Weighted clusters for the spin-1/2 XY model on the dice lattice with the diagonals of its squares, J = (−1, −1, −1), Δ = 0

Spins 1/2 sit on the infinite dice lattice with the diagonals of its squares. Its 2D cell has three sites (A, B1, B2), and B1(1,0) is B1 shifted by (1,0) cells. Each cell's twelve bonds form three symmetry classes:
class 1, J₁ = −1: A–B1, A–B1(1,0), A–B1(0,1), A–B2, A–B2(0,1), A–B2(−1,1) (making a connected net)
class 2, J₂ = −1: B1–B2, B1–B2(−1,0), B1–B2(−1,1) (diagonals, making a connected net)
class 3, J₃ = −1: A–A(1,0), A–A(0,1), A–A(1,−1) (diagonals, making a connected net)
H = Σ J (SˣᵢSˣⱼ + SʸᵢSʸⱼ + Δ SᶻᵢSᶻⱼ) counts each bond once, with Δ = 0 and ħ = 1. Bound the ground-state energy per site, e.

Bounds are rounded outwards (lower ones down, upper ones up). Gaps and percentages come from the printed numbers.

Let t₁, t₂, t₃ be the means of ⟨SˣSˣ + SʸSʸ⟩ over each class and z₁, z₂, z₃ those of ⟨SᶻSᶻ⟩ over each class. Then e = −2t₁ − t₂ − t₃. One bond splits by its total Sᶻ, with levels −0.5, 0.5, 0. Term by term, e ≥ −4 × 0.5 = −2.0000.

Any state bounds e from above. These repeat a unit along the given cell vectors, perhaps with commuting or disjoint gates on top, so that interval arithmetic can evaluate them on the infinite lattice.
optimized unit | repeated by | e ≤
three unentangled spins | (1,0) (0,1) | −1 + 10⁻⁶
three spins with 12 commuting gates exp(−iθSᶻSᶻ), one a bond, in local axes | (1,0) (0,1) | −1.0423
one 16-site and one 2-site cluster | (2,−2) (1,2) | −1.0265
one 12-site cluster joined by three 4-site gates | (2,0) (0,2) | −1.0379

For Anderson's cluster bound, spread one cell's total couplings, −6 for t₁, −3 for t₂, −3 for t₃, 0 for z₁, 0 for z₂ and 0 for z₃, over the matching terms in a cluster, to make an operator W. Averaged over its symmetry copies, ⟨W⟩ = 3e in the ground state, so e ≥ λ/3 for its lowest eigenvalue λ. The weights can be tuned, and other terms added with weights that cancel over equivalent places, since neither changes that average. These are six of 50 clusters tried with tuned weights, each the best trade-off of bound and simplicity in its size range, except III, picked as a weaker contrast:
I, A with five of its twelve neighbours: A, B1, A(−1,0), A(0,−1), B2, B2(−1,1)
II, a class-1 bond with six of its twelve neighbours: A, B1, A(−1,0), A(0,−1), B2, B2(−1,1), A(1,0), A(0,1)
III, a class-3 triangle with three of its 22 neighbours and three further sites: A, A(1,0), A(0,1), B1, B1(2,0), B1(0,2), B2(−1,0), B2(2,0), B2(−1,3)
IV, a tetrahedron with six of its 16 neighbours: A, B1, B2, A(0,−1), A(−1,0), A(1,−1), B1(1,0), B2(−1,0), B1(1,−1), B2(−1,1)
V, B1 with its six neighbours and five further sites: B1, A, A(−1,0), A(0,−1), B2(−1,0), B2, B2(−1,1), A(1,−1), A(−1,1), B1(1,0), B1(0,1), B2(0,1)
VI, A with its twelve neighbours: A, B1, B2, B1(1,0), B1(0,1), B2(0,1), B2(−1,1), A(1,0), A(−1,0), A(0,1), A(0,−1), A(1,−1), A(−1,1)

The table has certified lower bounds on e, with the number of free weights in brackets. The gap is from a row's best bound to the best trial state's energy, relative to that energy's magnitude, 1.0423.
cluster | sites | bonds by class | equal weights | tuned weights | added pair terms | added four-site terms | gap | seconds
I | 6 | 7+2+3 | −1.2162 | −1.2035 (8) | none free | −1.2035 (28) | 15% | 0.3
II | 8 | 7+2+6 | −1.1920 | −1.1508 (12) | −1.1463 (16) | −1.1462 (66) | 10% | 2
III | 9 | 3+3+3 | −1.2744 | none free | none free | none free | 22% | 0.2
IV | 10 | 14+5+5 | −1.1378 | −1.1232 (10) | −1.1229 (14) | not run | 7.7% | 1
V | 12 | 16+7+7 | −1.1245 | −1.1006 (28) | −1.0981 (54) | not run | 5.4% | 14
VI | 13 | 18+6+12 | −1.1119 | −1.0944 (4) | none free | not run | 5.0% | 1
On VI, tuned weights close 25% of the gap from −1.1119 and added pair terms none. The 8 sites of II beat the 9 of III by 0.1282.

Number the sites of IV from 1 to 10. Each row's terms share its weight evenly.
for | terms | equal weight | mean in a ground state of that W | tuned weight
t₁ | 1–2, 1–3, 2–4, 3–4 | −12/7 | 0.266 | −5.31
t₁ | 1–7, 1–10, 4–8, 4–9 | −12/7 | 0.281 | −2.08
t₁ | 2–5, 3–6 | −6/7 | 0.277 | 0.97
t₁ | 5–8, 5–10, 6–7, 6–9 | −12/7 | 0.299 | 0.42
t₂ | 2–3 | −0.6 | 0.263 | −2.71
t₂ | 2–8, 2–10, 3–7, 3–9 | −2.4 | 0.304 | −0.29
t₃ | 1–4 | −0.6 | 0.278 | −1.29
t₃ | 1–5, 1–6, 4–5, 4–6 | −2.4 | 0.280 | −1.71
z₁ | 1–2, 1–3, 2–4, 3–4 | 0 | −0.023 | −2.54
z₁ | 1–7, 1–10, 4–8, 4–9 | 0 | −0.037 | −0.18
z₁ | 2–5, 3–6 | 0 | −0.028 | 1.99
z₁ | 5–8, 5–10, 6–7, 6–9 | 0 | −0.053 | 0.73
z₂ | 2–3 | 0 | −0.032 | −2.13
z₂ | 2–8, 2–10, 3–7, 3–9 | 0 | −0.057 | 2.13
z₃ | 1–4 | 0 | −0.032 | −0.39
z₃ | 1–5, 1–6, 4–5, 4–6 | 0 | −0.037 | 0.39
Equal weights let t₁ be 0.266 on 1–2 but 0.299 on the equivalent 5–8. Tuning gives these two terms the weights −1.3 and 0.11, and both means become 0.279 in a mixture of the tuned W's lowest states. For total Sᶻ = 0, 1, 2, 3, 4, W's lowest levels are −3.3696, −3.3639, −3.2380, −2.7764, −1.7182, and no other sector goes below the least of them. With these rounded weights, interval Cholesky factorization proves W ≥ −3.3697, so e ≥ −1.1233. The table's −1.1232 comes from a separate certificate, with the weights tuned to seven decimals.

The best lower bound is the table's entry for VI with tuned weights, whose certificate isn't printed. So −1.0944 ≤ e ≤ −1.0423, which is 0.0423 to 0.0944 below the unentangled state's −1. Quantum Monte Carlo on 972 sites at temperature 1/40 gives an uncertified −1.0496 ± 0.0003, 86% of the way from the lower bound to the upper.
uncertified mean | optimum of cluster VI | best trial state | difference × coefficient in e
t₁ | 0.2687 | 0.2609 | 0.0156
t₂ | 0.2908 | 0.2680 | 0.0228
t₃ | 0.2662 | 0.2525 | 0.0137
z₁ | −0.0228 | −0.0172 | 0.0000
z₂ | −0.0466 | −0.0262 | 0.0000
z₃ | −0.0184 | −0.0119 | 0.0000
The last column adds up to 0.0521, which is cluster VI's gap.

Retuning cluster V, without added terms, at other values of Δ gives these bounds, beside some of its uncertified means:
Δ | e ≥ | z₁ | z₂ | z₃
−0.6 | −1.1706 | −0.03 | −0.05 | −0.03
−0.4 | −1.1464 | −0.02 | −0.04 | −0.02
−0.2 | −1.1231 | −0.02 | −0.04 | −0.02
0.2 | −1.0789 | −0.02 | −0.04 | −0.02
0.4 | −1.0582 | −0.02 | −0.03 | −0.02
0.8 | −1.0186 | −0.02 | −0.03 | −0.02
Used as a trial state at another Δ, the original ground state has energy e + (−2z₁ − z₂ − z₃)(Δ), which can't be below that row's bound. Since e ≤ −1.0423, Δ = 0.8 gives 2z₁ + z₂ + z₃ ≤ (−1.0186 + 1.0423)/(−0.8) ≤ −0.029 and Δ = −0.6 gives 2z₁ + z₂ + z₃ ≥ (−1.1706 + 1.0423)/0.6 ≥ −0.214.